Bounds on the spin states of a tetrahedron of two-orbital ions with seven electrons

The cluster has eight orbitals and seven electrons, with model parameters in eV:
- ions A, B, C and D: orbitals a and b at ε = 0, with a raised by 1; U = 5, J = 0.8
Each atom has Σ εᵢnᵢ + U Σ nᵢ↑nᵢ↓, plus Kanamori's (U − 5J/2)nᵢnⱼ − 2J Sᵢ·Sⱼ + J(c†ᵢ↑c†ᵢ↓cⱼ↓cⱼ↑ + h.c.) for each pair of its orbitals. The hopping −t Σσ (c†ᵢσ cⱼσ + h.c.) has t = 0.6 for A(a)–B(a), B(a)–C(a), C(a)–D(a), A(a)–D(a), A(a)–C(a) and B(a)–D(a); t = 0.3 for A(b)–B(b), B(b)–C(b), C(b)–D(b), A(b)–D(b), A(b)–C(b) and B(b)–D(b).

E(S) is this finite model's lowest energy with total spin S, measured from 10.8 eV, the rounded minimum without hopping. Which spin is lowest, and how much of the Hilbert space does a proof need?

Bounds are rounded outwards (lower ones down, upper ones up, after a tiny safety margin that can shift even round values). Unless stated otherwise, differences and percentages come from the printed numbers.

Write n(s) for an atom with n electrons and spin s. The atomic multiplets used below are
- A, B, C and D: 0(0) at 0; 1(1/2) at 0 and 1; 2(1) at 3.6; 2(0) at 4.719, 5.2 and 7.281; 3(1/2) at 12 and 13

Sort the states of spin S into classes by the multiplet on each atom, merging classes that differ by a symmetry of the bond pattern. If a state's parts have lengths xₖ, then ⟨H⟩ ≥ Σ fₖxₖ² − 2Σ τₖₗxₖxₗ, where fₖ is class k's atomic energy and τₖₗ, for l < k, is the norm of the hopping between two classes. So this comparison matrix's lowest eigenvalue bounds E(S) from below. H also conserves the parity of the electron count in each of {A(a), B(a), C(a), D(a)} and {A(b), B(b), C(b), D(b)}, so each parity sector can have its own matrix, and E(S) is at least the least of their bounds. Numerically a lowest state lies in (odd, even) for S = 1/2 and 7/2. There the matrix has 52 classes for S = 1/2 and one class for S = 7/2, of which the table lists the main ones. Hopping within a class lowers f by the amount shown.

class | A B C D | f | τ to earlier rows, S = 1/2 | τ to earlier rows, S = 7/2 | x² at the bound, S = 1/2 | true weight
1 | 2(1) 2(1) 2(1) 1(1/2) | 0 | 0.900 within | 0.600 within | 0.336 | 0.830
2 | 2(1) 2(1) 2(0) 1(1/2) | 1.6 | 0.671 to 1, 1.15 within | no such state | 0.211 | 0.046
3 | 2(1) 2(1) 2(0) 1(1/2) | 2.119 | 0.448 to 1, 0.200 to 2, 0.502 within | no such state | 0.066 | 0.023
4 | 2(1) 2(0) 2(0) 1(1/2) | 2.238 | 0.397 to 3, 0.567 within | no such state | 0.012 | 0.002
5 | 2(1) 2(0) 2(0) 1(1/2) | 3.2 | 0.849 to 2, 0.600 within | no such state | 0.037 | 0.005
6 | 2(1) 2(0) 2(0) 1(1/2) | 3.719 | 0.400 to 2, 0.300 to 3, 0.199 to 4, 0.283 to 5, 0.310 within | no such state | 0.028 | 0.0005
7 | 2(1) 2(1) 2(0) 1(1/2) | 4.681 | 0.157 to 1, 0.0702 to 2, 0.187 to 3, 0.938 within | no such state | 0.007 | 0.001
8 | 2(1) 2(0) 2(0) 1(1/2) | 4.8 | 0.801 to 3, 0.133 to 4, 0.400 to 6, 0.281 to 7, 0.514 within | no such state | 0.019 | 0.002
9 | 3(1/2) 2(1) 1(1/2) 1(1/2) | 12 + 3.6 + 1 − 10.8 = 5.8 | 0.735 to 1, 0.600 to 2, 1.20 to 3, 0.375 to 4, 0.300 to 5, 0.849 to 6, 0.421 to 7, 0.849 to 8, 0.813 within | no such state | 0.067 | 0.014
10 | 3(1/2) 2(1) 1(1/2) 1(1/2) | 13 + 3.6 − 10.8 = 5.8 | 1.80 to 1, 1.40 to 2, 0.210 to 4, 0.671 to 5, 0.520 to 8, 1.13 within | no such state | 0.091 | 0.067
11 | 3(1/2) 2(0) 1(1/2) 1(1/2) | 12 + 5.2 + 1 − 10.8 = 7.4 | 0.520 to 2, 0.520 to 5, 0.849 to 6, 0.880 to 9, 0.526 within | no such state | 0.015 | 0.0004
12 | 3(1/2) 2(0) 1(1/2) 1(1/2) | 13 + 5.2 − 10.8 = 7.4 | 1.35 to 2, 1.16 to 5, 1.31 to 10, 0.768 within | no such state | 0.023 | 0.002
13 | 3(1/2) 2(0) 1(1/2) 1(1/2) | 7.919 | 1.04 to 3, 0.372 to 4, 0.849 to 6, 0.849 to 8, 0.693 to 9, 0.490 to 10, 0.400 to 11, 0.283 to 12, 0.346 within | no such state | 0.016 | 0.001
14 | 3(1/2) 2(1) 2(1) 0(0) | 8.4 | 0.474 to 1, 0.212 to 2, 0.566 to 3, 0.199 to 7, 1.27 to 9, 0.300 within | no such state | 0.009 | 0.004
the rest | … | … | … | … | 0.063 | 0.002

With their entries unrounded, the whole matrices' lowest eigenvalues are at least −2.996 and −0.601. Next, keep all states below a cut in f. Alone they give an upper bound. Keeping their coupling to the rest, whose own block is replaced by floors from its comparison matrix, gives a lower bound. For S = 1/2 the cuts keep 16, 164, 588, 1440 and 2092 of 2352 states. The last row is a verified diagonalization, and the others took 54 s in all.

method | E(1/2) | E(3/2) | E(5/2) | E(7/2)
classes by charge alone | ≥ −2.642 | ≥ −2.619 | ≥ −1.996 | ≥ −0.601
classes by multiplet | ≥ −2.996 | ≥ −2.962 | ≥ −2.073 | ≥ −0.601
classes by multiplet and parity | ≥ −2.996 | ≥ −2.962 | ≥ −2.073 | ≥ −0.601
cut at 1 eV | [−2.996, −0.899] | [−2.962, −0.899] | [−2.073, −0.899] | [−0.601, −0.599]
cut at 3 eV | [−2.942, −1.092] | [−2.535, −1.046] | [−1.503, −0.964] | [−0.601, −0.599]
cut at 6 eV | [−1.854, −1.669] | [−1.690, −1.589] | [−1.416, −1.414] | [−0.601, −0.599]
cut at 10 eV | [−1.757, −1.734] | [−1.644, −1.626] | [−1.416, −1.415] | [−0.601, −0.599]
cut at 16 eV | [−1.750, −1.745] | [−1.642, −1.638] | [−1.416, −1.415] | [−0.601, −0.599]
all states | [−1.7494, −1.7493] | [−1.6413, −1.6412] | [−1.4156, −1.4155] | [−0.6001, −0.5999]

For S = 1/2 the multiplet bound in the sector shown misses the last row's upper end by 1.2467 eV, or 71% of |E(1/2)|, which measures the gain from hopping. Making the true state's couplings between classes all negative accounts for 1% of the unrounded slack; that part is interference around loops of classes. Finer classes needn't help: for S = 1/2, 3/2 and 5/2, splitting the charge classes by multiplet lowers the bound. The ground state is a doublet, and the quartet is 108.0 to 108.2 meV higher. Given its upper bound, the rows down to the cut at 6 eV already exclude the other spins shown.

With every hopping scaled, the bound by multiplet and parity and a numerical eigenvector give these brackets.

factor | E(1/2) | E(3/2) | E(5/2) | E(7/2) | width/|E(1/2)|
0.25 | [−0.304, −0.285] | [−0.305, −0.274] | [−0.293, −0.255] | [−0.15001, −0.14999] | 6.7%
0.5 | [−0.834, −0.681] | [−0.847, −0.643] | [−0.744, −0.575] | [−0.30001, −0.29999] | 22%
1.5 | [−6.309, −3.103] | [−5.967, −2.957] | [−3.743, −2.486] | [−0.90001, −0.89999] | 103%
2 | [−10.078, −4.671] | [−9.322, −4.955] | [−5.576, −3.711] | [−1.20001, −1.19999] | 116%